Spectral gap of a quantum graph with eleven vertices and 18 wires

The wires are AH, BI, DE of length 1; BF, DF, EG, GJ, HJ of length 2; AB, EF, FI of length 3; AC, AD, CH, CK, GH, HI, IJ of length 4. The Hamiltonian is −d²/dx², with ψ continuous and outgoing slopes that add up to zero at each vertex, so λ₁ = 0. Bound the gap λ₂. Which wire's length matters most?

Bounds are rounded outwards (lower ones down, upper ones up). Percentages and ratios come from the printed bounds.

Cutting CK disconnects the graph, so rearrangement compares it only with an interval of the same length 50 (Nicaise): λ₂ ≥ π²/2500 ≥ 0.00394.

From above, take ψ linear on each wire, with A = 0, B = −2, C = 6, D = −3, E = −3, F = −3, G = −2, H = 0, I = −2, J = −1, K = 11.

wire | ℓ | ∫ψ′² | ∫ψ | ∫ψ²
AB | 3 | 4/3 | −3 | 4
AC | 4 | 9 | 12 | 48
AD | 4 | 9/4 | −6 | 12
AH | 1 | 0 | 0 | 0
BF | 2 | 1/2 | −5 | 38/3
BI | 1 | 0 | −2 | 4
CH | 4 | 9 | 12 | 48
CK | 4 | 25/4 | 34 | 892/3
DE | 1 | 0 | −3 | 9
DF | 2 | 0 | −6 | 18
EF | 3 | 0 | −9 | 27
EG | 2 | 1/2 | −5 | 38/3
FI | 3 | 1/3 | −15/2 | 19
GH | 4 | 1 | −4 | 16/3
GJ | 2 | 1/2 | −3 | 14/3
HI | 4 | 1 | −4 | 16/3
HJ | 2 | 1/2 | −1 | 2/3
IJ | 4 | 1/4 | −6 | 28/3
all | 50 | 389/12 | −13/2 | 537

With its mean removed, λ₂ ≤ (389/12)/(537 − (−13/2)²/50) = 19450/321693 ≤ 0.06047.

On all such functions, ∫ψ′² − 0.057∫ψ² has the diagonal (1.605, 1.719, 0.522, 1.617, 1.719, 1.477, 1.098, 1.965, 1.605, 1.098, 0.174) and the off-diagonals −1.0095 for ℓ = 1, −0.519 for ℓ = 2, −0.3618 for ℓ = 3 and −0.288 for ℓ = 4. Of its pivots 1.61, 1.64, 0.468, 1.56, 1.06, 0.645, 0.657, 0.210, −5.99, 1.70, 0.011, one is negative, so these functions' gap exceeds 0.057. The rest of a general ψ vanishes at the vertices, adds its energy without a cross term, and costs at least π²/16. By Cauchy–Schwarz, 1/λ₂ ≤ 1/0.057 + 16/π², so λ₂ ≥ 0.05217. Dividing the wires into equal elements, the same two arguments give:

length | nodes | lower | upper | width/upper | time
1 | 43 | 0.05562 | 0.05595 | 0.59% | 3 ms
1/2 | 93 | 0.055668 | 0.055747 | 0.14% | 10 ms
1/4 | 193 | 0.055678 | 0.055699 | 0.038% | 30 ms
1/8 | 393 | 0.0556814 | 0.0556865 | 0.0092% | 0.1 s

On a wire of length ℓ, a solution of energy k² is fixed by its end values, which allows an exact count. The number of levels below k² is Σ⌊kℓ/π⌋ plus the number of negative Gaussian pivots of the vertex matrix with diagonal Σ cot kℓ and off-diagonals −1/sin kℓ.

Here every kℓ is below π, so only the pivots count.

k | pivots, A to K | count
0.23597 | 6.78, 6.94, 1.94, 6.58, 4.50, 2.71, 2.76, 0.582, −41.5, 7.01, 1.1×10⁻⁵ | 1
0.23598 | 6.78, 6.94, 1.94, 6.58, 4.50, 2.71, 2.76, 0.581, −41.5, 7.01, −9.5×10⁻⁵ | 2

The count alone gives 0.0556818 ≤ λ₂ ≤ 0.0556866, and its lower bound is 14 times the first one. The elements' best upper bound is sharper, so in all 0.0556818 ≤ λ₂ ≤ 0.0556865.

Shortening a wire cannot lower λ₂. Here each in turn loses a length of 1/2.

wire | trial ψ at its vertices | new λ₂ ≥ | new λ₂ ≤ | change of midpoint
AC | 0, 6 | 0.058490 | 0.058491 | +5.0%
CH | 6, 0 | 0.058595 | 0.058596 | +5.2%
CK | 6, 11 | 0.061109 | 0.061110 | +9.7%
AD | 0, −3 | 0.056197 | 0.056198 | +0.92%
AB | 0, −2 | 0.056287 | 0.056288 | +1.1%
GH | −2, 0 | 0.055962 | 0.055963 | +0.50%
HI | 0, −2 | 0.056050 | 0.056051 | +0.66%
BF | −2, −3 | 0.056084 | 0.056085 | +0.72%
EG | −3, −2 | 0.056041 | 0.056042 | +0.64%
FI | −3, −2 | 0.056036 | 0.056038 | +0.63%
GJ | −2, −1 | 0.055863 | 0.055865 | +0.32%
HJ | 0, −1 | 0.056238 | 0.056239 | +1.0%
IJ | −2, −1 | 0.055901 | 0.055902 | +0.39%
AH | 0, 0 | 0.055716 | 0.055717 | +0.06%
BI | −2, −2 | 0.055905 | 0.055906 | +0.40%
DE | −3, −3 | 0.056000 | 0.056001 | +0.57%
DF | −3, −3 | 0.056037 | 0.056038 | +0.63%
EF | −3, −3 | 0.056060 | 0.056061 | +0.68%

Among these, the largest rise is 9.7%, for CK.